Handy–Bessis bounds for a superconducting island with Josephson energy −30 cos φ + 1.6 cos 2φ − 4 sin 2φ

A superconducting island has H = 4n² + V in units of its charging energy e²/2C, with V = −30 cos φ + 1.6 cos 2φ − 4 sin 2φ. The phase φ has period 2π, and n = −i d/dφ counts Cooper pairs, with no cut-off. V has a local minimum of −29.6 at φ ≈ 0.286; a local maximum of 32.4 at φ ≈ 2.94. Bound the lowest level, E₀.

Bounds, including derived ones, are rounded outwards (lower ones down, upper ones up). Widths come from the printed numbers.

The lowest state has no node, so cₜ = ∫ψ cos tφ dφ and sₜ = ∫ψ sin tφ dφ are the moments of a positive measure. For a test function h, (H − E)h = R with
  R = −4h″ + (−30 cos φ + 1.6 cos 2φ − 4 sin 2φ − E)h.
At E = E₀, ∫Rψ dφ = 0. Taking h = cos tφ and sin tφ gives
  0.8cₜ₊₂ − 15cₜ₊₁ + [4t² − E]cₜ − 15cₜ₋₁ + 0.8cₜ₋₂ − 2sₜ₊₂ + 2sₜ₋₂ = 0
  2cₜ₊₂ − 2cₜ₋₂ + 0.8sₜ₊₂ − 15sₜ₊₁ + [4t² − E]sₜ − 15sₜ₋₁ + 0.8sₜ₋₂ = 0
With c₀ = 1, in terms of E, c₁, s₁ and c₂,
  s₂ = −0.25E − 7.5c₁ + 0.4c₂
  s₃ = (−750 − 75E − 1970c₁ − 50Ec₁ − 164s₁ + 20Es₁ − 630c₂)/116
  c₃ = (600 − 375E − 11242c₁ + 40Ec₁ − 240s₁ + 100Es₁ + 1200c₂)/232
  s₄ = (−440720 + 127405E − 580E² + 3816150c₁ − 47400Ec₁ + 75600s₁ − 31500Es₁ − 561048c₂ − 4872Ec₂)/13456
  c₄ = (−231378 − 44650E − 725E² − 1216500c₁ − 37500Ec₁ − 36000s₁ + 15000Es₁ − 183370c₂ + 2320Ec₂)/6728

Their Toeplitz matrix must be positive. Where that fails, some h has R > 0, which the integral above forbids at E₀. At E = −25,
  h = 3.2 − sin φ + cos 2φ + sin 2φ
  h″ = sin φ − 4 cos 2φ − 4 sin 2φ
  R = 78.8 − 109 cos φ − 43.2 sin φ + 46.12 cos 2φ + 43.2 sin 2φ − 17 cos 3φ − 15.8 sin 3φ + 2.8 cos 4φ − 1.2 sin 4φ
R is positive, with minimum 0.82 at φ ≈ 0.181. As h > 0 too, the local energy E + R/h exceeds E, and E₀ > −25 (Barta).
At E = −22.24,
  h = 2324 + 3080 cos φ + 570 sin φ + 1260 cos 2φ + 570 sin 2φ + 300 cos 3φ + 230 sin 3φ + cos 4φ + 100 sin 4φ
  h″ = −3080 cos φ − 570 sin φ − 5040 cos 2φ − 2280 sin 2φ − 2700 cos 3φ − 2070 sin 3φ − 16 cos 4φ − 1600 sin 4φ
  R = 5353.76 − 6696.8 cos φ + 574.8 sin φ + 1001.6 cos 2φ + 582.8 sin 2φ + 2161 cos 3φ − 2358.8 sin 3φ − 2265.76 cos 4φ + 3110 sin 4φ + 685 cos 5φ − 1916 sin 5φ + 200.8 cos 6φ + 78 sin 6φ
R is positive, with minimum 17 at φ ≈ 0.274. Also h > 0, so E₀ > −22.24.
At E = −16,
  h = −2 cos φ − cos 2φ − 0.4 sin 2φ
  h″ = 2 cos φ + 4 cos 2φ + 1.6 sin 2φ
  R = 30 − 26.6 cos φ + 10 sin φ − 2 cos 2φ − 12.8 sin 2φ + 13.4 cos 3φ + 10 sin 3φ − 1.6 cos 4φ + 1.68 sin 4φ
R is positive, with minimum 0.81 at φ ≈ −0.633. Here h changes sign at φ ≈ −1.10 and 1.27. Kept only where h < 0, so that hR < 0, the test function is a trial state of energy below E, so E₀ < −16.
At E = −21.9,
  h = −1194 − 2020 cos φ − 280 sin φ − 700 cos 2φ − 350 sin 2φ − 200 cos 3φ − 130 sin 3φ − cos 4φ − 60 sin 4φ
  h″ = 2020 cos φ + 280 sin φ + 2800 cos 2φ + 1400 sin 2φ + 1800 cos 3φ + 1170 sin 3φ + 16 cos 4φ + 960 sin 4φ
  R = 4291.4 − 6954 cos φ + 1758 sin φ + 4978.8 cos 2φ − 2389 sin 2φ − 3241 cos 3φ + 2439 sin 3φ + 1654.1 cos 4φ − 2084 sin 4φ − 405 cos 5φ + 1196 sin 5φ − 120.8 cos 6φ − 46 sin 6φ
R is positive, with minimum 12 at φ ≈ −0.206. Here h changes sign at φ ≈ −2.24 and 2.13, so E₀ < −21.9.
The table has the best bounds found as more moments are used, each with an exactly checked h. Diagonalization guides the search for E. The interval's width is relative to the first excitation energy, E₁ − E₀ ≈ 14.0.

moments up to | matrix size | E₀ | width | seconds
harmonic 2 | 3 | [−29.7, 32.5] | 4.4 | 0.03
harmonic 4 | 5 | [−23.9, −17.7] | 0.44 | 0.03
harmonic 6 | 7 | [−22.19, −21.93] | 0.019 | 0.05
harmonic 8 | 9 | [−22.0671, −22.0614] | 4.1×10⁻⁴ | 0.07
harmonic 10 | 11 | [−22.064153, −22.064083] | 5.0×10⁻⁶ | 0.09
harmonic 12 | 13 | [−22.0641180, −22.0641174] | 4.3×10⁻⁸ | 0.1

Let E* be the lowest level for V = −30 cos φ + 0.8 cos 2φ − 4 sin 2φ. With test functions h,
  R = −4h″ + (−30 cos φ + 0.8 cos 2φ − 4 sin 2φ − E)h
  0.4cₜ₊₂ − 15cₜ₊₁ + [4t² − E]cₜ − 15cₜ₋₁ + 0.4cₜ₋₂ − 2sₜ₊₂ + 2sₜ₋₂ = 0
  2cₜ₊₂ − 2cₜ₋₂ + 0.4sₜ₊₂ − 15sₜ₊₁ + [4t² − E]sₜ − 15sₜ₋₁ + 0.4sₜ₋₂ = 0
  s₂ = −0.25E − 7.5c₁ + 0.2c₂
  s₃ = (−1500 − 75E − 1770c₁ − 100Ec₁ − 272s₁ + 20Es₁ − 1440c₂)/208
  c₃ = (300 − 375E − 11138c₁ + 20Ec₁ − 320s₁ + 100Es₁ + 600c₂)/208
At E = −25,
  h = 2.2 − 0.3 sin φ + cos 2φ + 0.6 sin 2φ
  h″ = 0.3 sin φ − 4 cos 2φ − 2.4 sin 2φ
  R = 54.2 − 80.4 cos φ − 17.58 sin φ + 42.76 cos 2φ + 20.3 sin 2φ − 15.6 cos 3φ − 9.12 sin 3φ + 1.6 cos 4φ − 1.76 sin 4φ
R is positive, with minimum 0.96 at φ ≈ 0.247. Also h > 0, so E* > −25.
At E = −16,
  h = −2 cos φ − cos 2φ − 0.4 sin 2φ
  h″ = 2 cos φ + 4 cos 2φ + 1.6 sin 2φ
  R = 30.4 − 25.8 cos φ + 10 sin φ − 2 cos 2φ − 12.8 sin 2φ + 14.2 cos 3φ + 10 sin 3φ − 1.2 cos 4φ + 1.84 sin 4φ
R is positive, with minimum 0.79 at φ ≈ 1.02. Here h changes sign at φ ≈ −1.10 and 1.27, so E* < −16.
Moments up to harmonic 12 put E* in [−22.4913470, −22.4913463], and E* − E₀ in [−0.4272296, −0.4272283].